Which solvable potential comes closest to an algebraically screened charge in five dimensions?

In the continuum in five dimensions, H = −½∇² + V(r) in atomic units, with V(r) = −1/(r(1 + 0.01r)³). With n radial nodes, bound the levels (n = 0, ℓ = 0), (n = 0, ℓ = 1), (n = 1, ℓ = 1) and (n = 2, ℓ = 0) by pointwise comparison with solvable potentials. Errors, in brackets, are relative to the binding energy.

Bounds are rounded outwards (lower ones down, upper ones up); bounds on U − W may have an extra margin. Errors and the gap come from the printed numbers.

Let U be V plus the centrifugal term. If U − W ≥ c everywhere, min–max puts each level above c plus W's level, and U − W ≤ c puts it below. Each c is proved in interval arithmetic, for rounded parameters. Only some of the forms tried are listed. On each side the last is the best, leaving aside any that barely improves on a simpler one. Errors are measured from the middle of the node count's interval.

For n = 0, ℓ = 0, U = −1/(r(1 + 0.01r)³) + 1/r², and a validated node count gives −0.097744 < E < −0.097743.
- The Kratzer form, W = ½[s(s − 1)/r² − b/r], has the level ½[−b²/(2n + 2s)²]. With s = 1.83 and b = 1.67: W = 0.75945/r² − 0.835/r and U − W ≥ 0, tightest at r ≈ 3.0 and ∞. Adding ½[−(1.67/3.66)²] ≈ −0.10410 gives E ≥ −0.1041 (6.5%).
- The Eckart form, W = ½[s(s − 1)α²/sinh²(αr) − bα coth(αr)], has the level ½[−b²/(2n + 2s)² − α²(n + s)²] if b > 2α(n + s)². With α = 0.038, s = 2 and b = 2: W = 0.001444/sinh²(0.038r) − 0.038 coth(0.038r) and U − W ≥ 0.0297767, tightest at r ≈ 7.6. Adding ½[−(2/4)² − 0.076²] ≈ −0.127888 gives E ≥ −0.09812 (0.39%).
- Coulomb, with s = 2 and b = 1.98: W = 1/r² − 0.99/r and U − W ≤ 0.025269, tightest at r ≈ 4.4. Adding ½[−(1.98/4)²] ≈ −0.122513 gives E ≤ −0.09724 (0.52%).
- Eckart, with α = 0.028, s = 2 and b = 1.99: W = 0.000784/sinh²(0.028r) − 0.02786 coth(0.028r) and U − W ≤ 0.027861, tightest at r = ∞. Adding ½[−(1.99/4)² − 0.056²] ≈ −0.125321 gives E ≤ −0.09746 (0.29%).
- From above, the search found no gain from moving s away from 2 in the Coulomb form.
The gap is 0.68%. This is how far the two best curves lie from U:
r | 1.5 | 2.8 | 4.7 | 7.4 | 11
probability inside r | 2% | 15% | 50% | 85% | 98%
Eckart, below | 0.000548 | 0.000445 | 0.000345 | 0.000293 | 0.000359
Eckart, above | 0.001421 | 0.000263 | 0.000057 | 0.000306 | 0.000780

For n = 0, ℓ = 1, U = −1/(r(1 + 0.01r)³) + 3/r², and a validated node count gives −0.0309095 < E < −0.0309094.
- Eckart, with α = 0.033, s = 2.98 and b = 1.96: W = 0.0032127678/sinh²(0.033r) − 0.03234 coth(0.033r) and U − W ≥ 0.027938, tightest at r ≈ 8.0. Adding ½[−(1.96/5.96)² − 0.09834²] ≈ −0.0589095 gives E ≥ −0.030972 (0.20%).
- Coulomb, with s = 3 and b = 1.92: W = 3/r² − 0.96/r and U − W ≤ 0.020879, tightest at r ≈ 9.5. Adding ½[−(1.92/6)²] ≈ −0.051200 gives E ≤ −0.03032 (1.9%).
- Eckart, with α = 0.026, s = 3 and b = 1.96: W = 0.002028/sinh²(0.026r) − 0.02548 coth(0.026r) and U − W ≤ 0.025742, tightest at r ≈ 9.3. Adding ½[−(1.96/6)² − 0.078²] ≈ −0.056398 gives E ≤ −0.03065 (0.84%).

For n = 1, ℓ = 1, U = −1/(r(1 + 0.01r)³) + 3/r², and a validated node count gives −0.0106160 < E < −0.0106159.
- Eckart, with α = 0.03, s = 2.98 and b = 1.95: W = 0.00265518/sinh²(0.03r) − 0.02925 coth(0.03r) and U − W ≥ 0.0264455, tightest at r ≈ 25. Adding ½[−(1.95/7.96)² − 0.1194²] ≈ −0.03713452 gives E ≥ −0.010690 (0.70%).
- Coulomb, with s = 3 and b = 1.77: W = 3/r² − 0.885/r and U − W ≤ 0.01536, tightest at r ≈ 18. Adding ½[−(1.77/8)²] ≈ −0.02448 gives E ≤ −0.0091 (14%).
- Eckart, with α = 0.024, s = 3 and b = 1.9: W = 0.001728/sinh²(0.024r) − 0.0228 coth(0.024r) and U − W ≤ 0.022804, tightest at r ≈ 16 and 620. Adding ½[−(1.9/8)² − 0.096²] ≈ −0.032811 gives E ≤ −0.01000 (5.8%).

For n = 2, ℓ = 0, U = −1/(r(1 + 0.01r)³) + 1/r², and a validated node count gives −0.011202 < E < −0.011201.
- Eckart, with α = 0.029, s = 1.99 and b = 1.97: W = 0.00082842705/sinh²(0.029r) − 0.028565 coth(0.029r) and U − W ≥ 0.025808, tightest at r ≈ 31. Adding ½[−(1.97/7.98)² − 0.11571²] ≈ −0.037166 gives E ≥ −0.01136 (1.4%).
- Coulomb, with s = 2 and b = 1.77: W = 1/r² − 0.885/r and U − W ≤ 0.01536, tightest at r ≈ 18. Adding ½[−(1.77/8)²] ≈ −0.02448 gives E ≤ −0.0091 (19%).
- Eckart, with α = 0.023, s = 2 and b = 1.89: W = 0.000529/sinh²(0.023r) − 0.021735 coth(0.023r) and U − W ≤ 0.021838, tightest at r ≈ 16 and ∞. Adding ½[−(1.89/8)² − 0.092²] ≈ −0.032139 gives E ≤ −0.01030 (8.0%).

By these comparisons, the step from (n = 0, ℓ = 1) up to (n = 2, ℓ = 0) is between 0.0192 and 0.0207, which proves their order.